A strict-correlation bound on the ground state of three electrons hopping on 11 sites of a triangular lattice

A finite lattice model has three spin-½ electrons, at most two per site. Along two unit vectors at 60°, the sites are A (3,0), B (3,1), C (3,2), D (4,2), E (5,2), F (2,3), G (3,3), H (4,3), J (1,4), K (2,4), L (0,5):

   A
    B
     C D E
    F G H
   J K
  L

The Coulomb pair energy 120/r is rounded to w = 120, 69, 60, 45, 40, 35, 33, 28 at squared distances r² = 1, 3, 4, 7, 9, 12, 13, 19. A pair on one site has w = 360. A uniform field, adding 24 per unit of the first coordinate, gives the rounded site energies v = A 72, B 72, C 72, D 96, E 120, F 48, G 72, H 96, J 24, K 48, L 0. With n_i counting the particles on site i, the Hamiltonian is Ĥ = T + Σ v_i n_i + W, where W is the total repulsion and T hops with amplitude −t = −10 along the bonds AB, BC, CD, CF, CG, DE, DG, DH, EH, FG, FJ, FK, GH, GK, JK, JL. E₀ is its lowest eigenvalue.

Bounds are rounded outwards (lower ones down, upper ones up). Gaps come from the printed numbers.

The pair energies are
    A   B   C   D   E   F   G   H   J   K   L
A 360 120  60  45  35  45  40  33  35  33  28
B     360 120  69  45  69  60  45  45  45  33
C         360 120  60 120 120  69  60  69  40
D             360 120  69 120 120  45  60  33
E                 360  45  69 120  35  45  28
F                     360 120  60 120 120  60
G                         360 120  69 120  45
H                             360  45  69  35
J                                 360 120 120
K                                     360  69
L                                         360

Upper bounds. Without hopping, the best configuration (list of occupied sites) is AKL, with repulsion 33 + 28 + 69 = 130 and site energy 120, so E₀ ≤ 250. A trial vector from diagonalizing 605 states of least |S_z| gives E₀ ≤ 219.48, with ⟨n⟩ = A 0.88, B 0.12, C 0.07, D 0.05, E 0.01, F 0.26, G 0.28, H 0.05, J 0.06, K 0.25, L 0.98 (rounding makes them total 3.01). Gaps are relative to the 30.52 that hopping gains.

Lower bounds. For any potential u, Ĥ = (T + Σ (v_i + u_i) n_i) + (W − Σ u_i n_i). The first part describes free fermions, and is at least the sum of its lowest filled levels, which are rounded down here. The second is classical, and is at least its minimum over the 275 configurations.
1. Take u = 0. The filled levels sum to −2·4.33 + 16.80 = 8.14. The classical minimum is 91, at AEL. So E₀ ≥ 99.14 (gap 394%).
2. Take u = −v, which leaves bare hopping. The filled levels sum to −2·35.78 − 20.94 = −92.50. The classical minimum is 130 + 120 = 250, at AKL. So E₀ ≥ 157.50 (gap 203%).
3. Take the mean field of the trial occupations, Σ_{j≠i} w_ij ⟨n_j⟩ + 180⟨n_i⟩, rounded and shifted: u = (116, 97, 89, 48, 0, 114, 97, 33, 128, 105, 138). The filled levels sum to 2·105.86 + 125.77 = 337.49. The classical minimum is 113 − 351 = −238, at AGL. So E₀ ≥ 99.49 (gap 393%).
4. Maximize over u, which is Kohn–Sham theory with the strictly correlated functional, and round: u = (3, 20, 46, 20, 0, 51, 31, 8, 95, 48, 72). The filled levels sum to 2·67.61 + 69.88 = 205.10. The classical minimum is 128 − 121 = 7, at ACL (tied with ADJ, AEJ, AFL, AGL, AHJ, AKL, BKL and CJL). So E₀ ≥ 212.10 (gap 24%).

Before u is rounded, mixtures of the free ground states and of the classical minima share one density, A 0.74, B 0.23, C 0.10, D 0.06, E 0.01, F 0.28, G 0.26, H 0.05, J 0.14, K 0.24, L 0.89 (uncertified). The determinant of the filled levels is itself a trial state, with energy at most 328.0, which is worse than not hopping at all. The gap of 7.38 has two sources: the trial vector lies 5.26 above step 4's sum of levels and 2.12 above its classical minimum. Eight of the vector's likeliest configurations are
configuration | repulsion W | Σu | W − Σu above its minimum | probability
AGL | 40 + 28 + 45 = 113 | 106 | 0 | 0.243
AFL | 45 + 28 + 60 = 133 | 126 | 0 | 0.225
AKL | 33 + 28 + 69 = 130 | 123 | 0 | 0.209
ACL | 60 + 28 + 40 = 128 | 121 | 0 | 0.061
ADL | 45 + 28 + 33 = 106 | 95 | 4 | 0.043
AHL | 33 + 28 + 35 = 96 | 83 | 6 | 0.041
BKL | 45 + 33 + 69 = 147 | 140 | 0 | 0.038
BGL | 60 + 33 + 45 = 138 | 123 | 8 | 0.031

Changing the hopping, with u optimized anew and each gap relative to that hopping's gain:
t | E₀ ≥, with u = 0 | E₀ ≥, best u | E₀ ≤ | gap
2 | 114.4 | 247.076 | 247.552 | 19%
8 | 105.1 | 222.74 | 227.71 | 22%
10 | 99.1 | 212.10 | 219.48 | 24%
20 | 50.1 | 148.63 | 172.12 | 30%
80 | −456.1 | −344.36 | −275.79 | 13%
200 | −1556.9 | −1432.01 | −1349.01 | 5.2%